Ground state of 3 logarithmic charges on the half-line x > −1 beside 2 fixed charges

3 classical unit charges move on the half-line x > −1, with the pair energy −ln|x − x′|. Each also has the energy U(x) = (1/2)x − ln|x + 1| − (1/2) ln|x|, from a uniform field, a charge 1 fixed at −1 and a charge 1/2 fixed at 0. Find the lowest energy E₀, and how many charges lie on each side of 0.

Bounds, including the cost of any other n, are rounded outwards (lower ones down, upper ones up). Gaps come from the printed bounds.

With the order fixed, and the number n of charges left of 0, every term is convex, so the energy lies above its tangent plane and a stationary point is that sector's minimum. Following Stieltjes, let y = Π(x − x_i). The force on x_i from the other mobile charges is y″/(2y′), and must equal U′ = 1/2 − 1/(x + 1) − (1/2)/x. So (x² + x)y″ + (−x² + 2x + 1)y′ vanishes at all 3 zeros of y, and is a multiple of y. The leading power fixes the factor as −3x + λ, with λ still free.

Moving −3xy to the left leaves a tridiagonal eigenvalue problem for λ:
1 ↦ 3x
x ↦ 2x² + 2x + 1
x² ↦ x³ + 6x² + 4x
x³ ↦ 12x³ + 9x²
The leading minors of λ minus this matrix, by the three-term recursion, are
λ
λ² − 2λ − 3
λ³ − 8λ² + λ + 18
λ⁴ − 20λ³ + 88λ² + 24λ − 189

The last has 4 real roots. Each gives a y with a different n, as isolating its zeros in interval arithmetic shows, so every sector is covered. Σx and E use the unrounded zeros.
λ | Σx | zeros | n | E, at least
−1.375 | 13.375 | 1.007, 3.76, 8.608 | 0 | −4.193566
1.604 | 10.396 | −0.484, 2.996, 7.885 | 1 | −3.8864
6.415 | 5.585 | −0.7, −0.195, 6.479 | 2 | −0.9240
13.356 | −1.356 | −0.81, −0.445, −0.101 | 3 | 5.7533
Each sector attains its E, so −4.193566 ≤ E₀ ≤ −4.193565, with n = 0. Any other n costs at least 0.30 more. For n = 0, y ≈ x³ − 13.38x² + 44.82x − 32.59.

Cluster bounds, for comparison. Averaging over all subsets of m charges, E is 6/(m(m − 1)) times the mean energy of a subset in the weaker field tU, with t = (m − 1)/2. The same equation gives a subset's minimum. The last column is the gap per pair, relative to the unit coupling.
m | t | best positions | minimum | factor | lower bound | gap
2 | 1/2 | 1.303, 7.596 | −1.68052 | 3 | −5.042 | 28%